Quantum bond vibrations in [4]radialene, C₈H₈

In a Su–Schrieffer–Heeger model without Coulomb terms, 8 π electrons in all, each of spin ½, move on 8 carbon atoms, bonded along 1–2–3–4, 2–7–8, 3–5–6, 5–7. The one-electron matrix h has −t on each of the 8 bonds, and each t is the coordinate of its own untruncated oscillator, with the potential (t − 1)²/κ and the quantum ω. In units of an unstrained bond's hopping, κ = 0.6 and ω = 0.1. Enclose the ground energy E, counted from the free oscillators' zero-point energy.

Bounds are rounded outwards (lower ones down, upper ones up), and both terms of a bond's energy are rounded so as to lower it. The tables' gaps come from the printed numbers.

At t = 1, det(x + h) = (x − 1)²(x + 1)²(x² − 2x − 1)(x² + 2x − 1). The occupied Hückel levels are −2.414, −1.000, −1.000, −0.414, which before rounding give −9.657. A Lewis structure that doubles 1–2, 3–4, 5–6, 7–8, at t = 1.6, gives E ≤ −4·2.6 = −10.4.

At any geometry the electrons' energy is at least −tr|X|, with X = h − μ, and tr|X| ≤ tr(A + XA⁻¹X)/2 for every matrix A > 0. That is quadratic in the t's, so H lies above a set of softened harmonic oscillators. For μ = 0 and a diagonal A, each atom adds −A/2. A bond gains −ct², with c the mean of 1/A on its two atoms, and its ground energy is −c/(1 − κc) + (ω/2)(√(1 − κc) − 1).
A = 2, as in McClelland's bound, gives E ≥ −8·1 − 8(0.7143 + 0.0082) = −13.78. Better, take A = 1.5 on the four atoms with one bond and 2.4 on the four atoms with three bonds:
four bonds of type 1–3: c = 13/24, 1 − κc = 27/40, energy −0.8025 − 0.009
four bonds of type 3–3: c = 5/12, 1 − κc = 3/4, energy −0.5556 − 0.0067
So E ≥ −(4·1.5 + 4·2.4)/2 − 4·0.8115 − 4·0.5623 = −13.2952.

From above, relaxing the bonds to t = 1 + κp, with p the bond order, moves the levels to −3.12, −1.54, −1.54, −0.76, at an elastic cost of 2.151. From the unrounded levels, that determinant gives E ≤ −11.760, and mixing in states with one phonon and one electron–hole pair gives E ≤ −11.778 (20 ms). The unrounded levels' HOMO–LUMO gap goes from 0.828 to 1.514. The tables give upper minus lower bound relative to the upper bound's gain over Hückel, here 2.121. The choice A = |X|, with μ at the Fermi level, makes the inequality exact at one geometry. At the relaxed one its diagonal is 1.38, 2.10, 2.10, 1.38, 2.10, 1.38, 2.10, 1.38. The first two rows are worked above, and each later bound is a separate certificate with a full matrix A.
A | E ≥ | gap
a number | −13.78 | 94%
by number of bonds | −13.2952 | 72%
|X| with every t ≈ 1.36 | −12.256 | 23%
|X| at the relaxed geometry | −11.851 | 3.4%
optimized (10 ms) | −11.850 | 3.4%

At the relaxed geometry the comparison potential touches the true one and is convex, so for classical nuclei that geometry is the global minimum (to 10⁻⁶ in energy). The optimized A leaves frequencies of 0.70, 0.72, 0.72, 0.75, 0.78, 0.84, 0.84, 0.87 times ω. Against the determinant it loses 0.090, 0.63% of that in the potential's minimum and 99.37% in zero-point energy, while the phonon admixture gains 0.018. Uncertified:
bonds | Hückel p | relaxed t | mean t in the lower bound
1–2, 3–4, 5–6, 7–8 | 0.85 | 1.54 | 1.53
2–3, 2–7, 3–5, 5–7 | 0.35 | 1.18 | 1.18

one change | range of relaxed t | E ≥, relaxed A | E ≥, optimized A | E ≤ | gap
ω = 0.03 | as above | −11.788 | −11.788 | −11.765 | 1.1%
ω = 0.3 | as above | −12.031 | −12.026 | −11.810 | 10%
ω = 0.5 | as above | −12.211 | −12.198 | −11.839 | 16%
ω = 1 | as above | −12.661 | −12.611 | −11.899 | 32%
κ = 0.1 | 1.03 to 1.09 | −10.020 | −10.020 | −10.004 | 4.6%
κ = 0.2 | 1.07 to 1.17 | −10.384 | −10.383 | −10.354 | 4.2%
κ = 0.3 | 1.10 to 1.26 | −10.749 | −10.748 | −10.706 | 4.0%
κ = 1.2 | 1.32 to 2.11 | −14.089 | −14.088 | −13.973 | 2.7%
κ = 1.5 | 1.37 to 2.40 | −15.222 | −15.221 | −15.091 | 2.4%